A massless particle in a flat-bottomed well: local-energy bounds for a nonlocal operator

In the continuum in three dimensions (ħ = c = 1), H = |p| + V(r), where |p| = √(−∇²) and V = −6e^(−r⁴). Bound the lowest level E for ℓ = 0 and ℓ = 1. Gaps are relative to the binding energy.

Bounds are rounded outwards (lower ones down, upper ones up). Gaps come from the printed numbers.

Dividing out r^ℓ turns each sector into the radial problem in D = 3 + 2ℓ dimensions. The kernel of |p| is negative off the diagonal, so Barta's inequality survives: E ≥ inf L, with L = V + (|p|ψ)/ψ, for any positive ψ. Take ψ = z^h Q(z), with z = a²/(a² + r²), h = (D + 1)/2 and a polynomial Q. Since z^h is the Poisson kernel, |p| acts on it by a derivative in a, and further derivatives give |p|z^(h+j) = z^h Tⱼ(z)/a, with T₀ = 2hz − 1 and Tⱼ₊₁ = Tⱼ + [Tⱼ/2 − (1 − z)(hTⱼ + zTⱼ′)]/(h + j). For each number of terms, a is chosen anew and linear programs choose Q, which is rounded to integers, and interval arithmetic proves each infimum. The tables show L at a few radii, the Ritz upper bound from the same functions, and the gap between the two bounds.

For ℓ = 0, D = 3, and the recursion starts with T₀ = −1 + 4z, T₁ = −1/4 − 2z + 6z², T₂ = −1/8 − z/2 − 3z² + 8z³ and T₃ = −5/64 − z/4 − 3z²/4 − 4z³ + 10z⁴.
- a = 0.8 and Q = 1 give L = V + (−5 + 20z)/4 ≥ −3.34, tightest at r ≈ 0.56. This ψ has ⟨|p|⟩ = 15/8 and ⟨V⟩ ≈ −4.41999.
- a = 0.6 and Q = 8 − 5z give L = V + (−45 + 280z − 200z²)/(4Q) ≥ −3.23, tightest at r ≈ 0.60.
- a = 1.5 and Q = 8 − 29z + 29z² give L = V + (−35 + 604z − 2088z² + 1856z³)/(12Q) ≥ −3.03, tightest at r ≈ 0.56.
- a = 1.2 and Q = 14 − 69z + 114z² − 52z³ give L = V + (−555 + 12000z − 57360z² + 89600z³ − 41600z⁴)/(96Q) ≥ −2.91, tightest at r ≈ 0 and 0.55.
- a = 0.8 and Q = 172 − 1554z + 5908z² − 9122z³ + 6364z⁴ − 1685z⁵ give L ≥ −2.825, tightest at r ≈ 0, 0.35 and 0.68.
terms | L(0.1) | L(0.3) | L(0.6) | L(1.2) | L(3) | lower | upper | gap | lower bound's time
1 | −2.33 | −2.82 | −3.32 | −0.47 | −0.92 | −3.34 | −2.544 | 28% | 9 ms
2 | −2.96 | −2.76 | −3.23 | −0.65 | −1.11 | −3.23 | −2.678 | 20% | 0.2 s
3 | −2.52 | −2.76 | −3.02 | −2.44 | 0.42 | −3.03 | −2.750 | 10% | 0.3 s
4 | −2.89 | −2.86 | −2.90 | −2.80 | 0.37 | −2.91 | −2.785 | 4.5% | 0.3 s
6 | −2.809 | −2.821 | −2.819 | −2.791 | −0.162 | −2.825 | −2.7977 | 0.98% | 0.4 s
With up to eight terms Ritz reaches −2.7984, which leaves a gap of 0.95% of the binding energy, itself about 2.80.

For ℓ = 1, D = 5, and the recursion starts with T₀ = −1 + 6z, T₁ = −1/6 − 2z + 8z², T₂ = −1/16 − 3z/8 − 3z² + 10z³ and T₃ = −1/32 − 3z/20 − 3z²/5 − 4z³ + 12z⁴.
- a = 0.8 and Q = 1 give L = V + (−5 + 30z)/4 ≥ −1.76, tightest at r ≈ 0.65. This ψ has ⟨|p|⟩ = 25/8 and ⟨V⟩ ≈ −4.2303.
- a = 1.5 and Q = 10 − 34z + 31z² give L = V + (−301 + 5586z − 17520z² + 14880z³)/(72Q) ≥ −1.45, tightest at r ≈ 0.62 and 1.3.
- a = 1.2 and Q = 7 − 34z + 55z² − 25z³ give L = V + (−1915 + 44700z − 202560z² + 312000z³ − 144000z⁴)/(576Q) ≥ −1.36, tightest at r ≈ 0.63.
- a = 1 and Q = 6 + 55z − 520z² + 1528z³ − 1647z⁴ + 601z⁵ give L ≥ −1.265, tightest at r ≈ 0.39 and 0.73.
- With two terms the search removed under 15% of the error, so no bound is listed.
terms | L(0.12) | L(0.4) | L(0.8) | L(1.5) | L(4) | lower | upper | gap | lower bound's time
1 | 0.09 | −1.10 | −1.48 | 0.37 | −0.96 | −1.76 | −1.105 | 53% | 10 ms
3 | −0.81 | −1.24 | −1.29 | −0.56 | 0.33 | −1.45 | −1.165 | 23% | 0.3 s
4 | −1.22 | −1.25 | −1.26 | −0.36 | 0.21 | −1.36 | −1.223 | 11% | 0.4 s
6 | −0.793 | −1.262 | −1.257 | −0.955 | −0.617 | −1.265 | −1.2356 | 2.4% | 0.6 s
With up to eight terms Ritz reaches −1.2357, which leaves a gap of 2.4% of the binding energy, itself about 1.24.

The step from ℓ = 0 to ℓ = 1 is between 1.533 and 1.590.